Grand potential of free fermions on the bilayer square lattice at T = 1

The infinite bilayer square lattice has sites A and B in each cell (r₁,r₂). The bonds are A–A(1,0), A–A(0,1), A–B, B–B(1,0), B–B(0,1) and their translates, where a bare letter means cell 0. Spinless fermions hop with the one-particle matrix h, whose elements are −1 on every bond, with site energies 1 on A and −1 on B measured from the chemical potential. With Boltzmann's constant 1, bound W = −T ln 2 − Ω, where Ω is the grand potential per site.

Bounds are rounded outwards (lower ones down, upper ones up), and the gaps between them come from the printed numbers.

Over h's eigenvalues ε, Ω = ⟨ε⟩/2 − T⟨ln 2cosh(ε/2T)⟩. So W is the mean of g(x) = ln cosh((1/2)√x) over the spectrum of x = h². As a sum of T ln(1 + x/ν²) over Matsubara frequencies ν, g has derivatives of alternating sign. The largest absolute row sum of h is 6, so x ≤ 36.

Summing the squares in a row of hᵏ gives the diagonal of h²ᵏ.
h²: 6×1² = 6; h⁴: 6² + 12×2² + 4×1² = 88; h⁶: 4×15² + 2×14² + 8×6² + 16×3² + 4×1² = 1728; h⁸: 88² + 4×48² + 8×44² + 4×28² + 16×12² + 4×6² + 16×4² + 4×1² = 38292.

For k = 0, 1, …, the moments mₖ = ⟨xᵏ⟩ begin 1, 6, 88, 1728, 38292, 903896, 22188736, 559549248. The means of (36 − x)xᵏ begin 30, 128, 1440, 23916, 474616, 10351520.

A Gauss, Radau or Lobatto rule replaces the spectrum by a few weighted nodes with the same moments up to order K, fixing none, one or both ends of x's range as nodes. The others are the roots of a polynomial that is orthogonal under the weight which vanishes at those ends. The rule integrates a Hermite interpolant of g, whose remainder has one sign, so rules with a node at 0 give lower bounds and the others upper bounds.
K = 1: Lobatto gives (5/6) g(0) + (1/6) g(36), so W ≥ 0.384.
   Gauss gives g(6), so W ≤ 0.615.
K = 2: Radau gives (13/22) g(0) + (9/22) g(44/3), so W ≥ 0.508.
   Radau gives (225/238) g(64/15) + (13/238) g(36) ≈ 0.43391 + 0.12614, so W ≤ 0.561.
K = 3: Lobatto gives (419/810) g(0) + 0.4597 g(45/4) + (41/1782) g(36) ≈ 0 + 0.468 + 0.053, so W ≥ 0.521.
   Gauss, from the roots of 13x² − 300x + 656, gives 0.8046 g(2.446) + 0.19544 g(20.631) ≈ 0.2244 + 0.3105, so W ≤ 0.535.
K = 4: Radau, from the roots of 328x² − 9711x + 47964, gives 0.3870 g(0) + 0.4865 g(6.265) + 0.126467 g(23.3419) ≈ 0 + 0.3099 + 0.2188, so W ≥ 0.5287.
   Radau, from the roots of 3352x² − 66645x + 123456, gives 0.760633 g(2.0674) + 0.230393 g(17.815) + 0.00897396 g(36) ≈ 0.1817 + 0.3299 + 0.0207, so W ≤ 0.5323.
K = 5: Lobatto, from the roots of 61728x² − 1644488x + 6966999, gives 0.3485 g(0) + 0.49585 g(5.2850) + 0.1519 g(21.36) + 0.003755 g(36) ≈ 0 + 0.27369 + 0.24721 + 0.00867, so W ≥ 0.5295.
   Gauss, from the roots of 9281x³ − 349154x² + 3073503x − 3753034, gives 0.655551 g(1.45106) + 0.2570850 g(11.12929) + 0.08736 g(25.04) ≈ 0.11234 + 0.25961 + 0.15861, so W ≤ 0.5306.

Gaps are relative to the last row's midpoint, W ≈ 0.530, and some odd K are skipped.
K | W ≥ | W ≤ | gap/W
6 | 0.53008 | 0.53037 | 0.055%
7 | 0.530138 | 0.530223 | 0.016%
8 | 0.530180 | 0.530206 | 0.0049%
10 | 0.5301892 | 0.5301916 | 0.00045%
12 | 0.53019002 | 0.53019024 | 4.2×10⁻⁵%
These rules and 20 exact moments took 0.09 s. The high-temperature series begins 3/4 − 11/24 + 3/5 − 54247/53760 ≈ −0.1174, with growing terms from the second on. At K = 8, knowing only x ≤ 72 gives W ≤ 0.530214, and having no ceiling W ≤ 0.530223, which multiply the gap by 1.3 and 1.7.

The derivatives of ½√x tanh(√x/2T) and of √x alternate too. At K = 12, the first gives the energy −0.8252647 ≤ ⟨H − μN⟩ ≤ −0.8252618 per site, hence for the entropy s = (⟨H − μN⟩ − Ω)/T, 0.3980725 ≤ s ≤ 0.3980757. The second gives −1.019 ≤ Ω ≤ −0.994 at T = 0.